A Delsarte–Yudin test of the 2-element subsets of 21 objects with all antipodes as a ground state of −ln r on S¹⁹

N = 420 classical particles lie on the unit sphere in ℝ²⁰, and r is the chord between two. The energy E sums −ln r over all 87990 pairs, and E₀ is its minimum. The candidate is the vectors in ℝ²¹ with 2 entries 19 and 19 entries −2, normalized, in the hyperplane of zero sum, together with their negatives.

Bounds are rounded outwards (lower ones down, upper ones up). Unlike other decimals, differences from a bound (also as percentages) use its printed value, and shares of the slack are rounded so that they add up.

Each has squared length 798. Moving j of the positive entries, in C(2, j) C(19, j) ways, lowers the dot product by 441j, so the inner product of the unit vectors is 1 − (21/38)j. The negatives repeat each count with the opposite sign.

With t = x·y = 1 − r²/2, a pair has f(t) = −½ ln(2 − 2t). The zonal polynomials of S¹⁹ are P₁ = t, P₂ = (20t² − 1)/19, P₃ = (22t³ − 3t)/19, P₄ = (176t⁴ − 44t² + 1)/133, P₅ = (208t⁵ − 80t³ + 5t)/133, … Decimals are calculated from unrounded values, and then rounded.
t | partners n | f | P₂ | P₃ | P₄ | P₅
−1 | 1 | −0.693147 | 1 | −1 | 1 | −1
−17/38 | 38 | −0.531447 | 1084/6859 | −17221/521284 | −0.0056868 | 0.0090131
−2/19 | 171 | −0.396615 | −281/6859 | 1990/130321 | 9943/2476099 | −0.0032759
2/19 | 171 | −0.290961 | −281/6859 | −1990/130321 | 9943/2476099 | 0.0032759
17/38 | 38 | −0.0500417 | 1084/6859 | 17221/521284 | −0.0056868 | −0.0090131
So E/N = ½ Σ n f = −70.1826. The candidate's structure factors S_k = 1 + Σ n P_k are S₁ = 0, S₂ = 0, S₃ = 0, S₄ = 383292/130321, S₅ = 0, so it's a 3-design. Any configuration's S_k are sums of squares, and for h = Σ c_k P_k,
2E/N = 420c₀ − h(1) + Σ n (f − h) + Σ_(k≥1) c_k S_k.
A bound needs h ≤ f and c₁, c₂, … ≥ 0.

In an ideal 4-design, the 419 partners would have Σt = −1, Σt² = 20, Σt³ = −1, Σt⁴ = 41/22. Radau quadrature puts them at −1 and the roots of 22t² − 1, that is at −1, −0.2132, 0.2132, with weights 1, 209, 209. Let h touch f nearby. The divided differences of f at −1, −1/5, −1/5, 1/5, 1/5 are
order 0: −0.693147, −0.437734, −0.437734, −0.235002, −0.235002
order 1: 0.319266, 0.416667, 0.506831, 0.625
order 2: 0.121751, 0.225412, 0.295422
order 3: 0.0863842, 0.175024
order 4: 0.0738668
Newton's products expand as
t + 1 = 1 + P₁
(t + 1)(t + 1/5) = 1/4 + (6/5) P₁ + (19/20) P₂
(t + 1)(t + 1/5)² = 11/100 + (317/550) P₁ + (133/100) P₂ + (19/22) P₃
(t + 1)(t + 1/5)²(t − 1/5) = 3/440 + (159/1375) P₁ + (779/2000) P₂ + (57/55) P₃ + (133/176) P₄
So h = −0.333438 + 0.523697 P₁ + 0.259325 P₂ + 0.151157 P₃ + 0.0558198 P₄. The slack f − h = (t + 1)(t + 1/5)²(t − 1/5)² f⁽⁵⁾(ξ)/120 is nonnegative, like every derivative of f. Hence E₀/N ≥ (420c₀ − h(1))/2 ≈ (420 × (−0.333438) − 0.65656)/2, and
−70.351 ≤ E₀/N ≤ −70.182.

These bounds differ by 0.169, which is 42% of the 0.404 saved over random positions. Of the slack, 6.8% comes from t = −17/38, 2.1% from t = −2/19, 3.0% from t = 2/19, 39.1% from t = 17/38 and 49.0% from S₄.

Lower degrees give −72.9 (degree 1, contacts at −0.002), −71.3 (degree 2, contacts at −1, 0.045) and −70.39 (degree 3, contacts at −0.243, 0.196).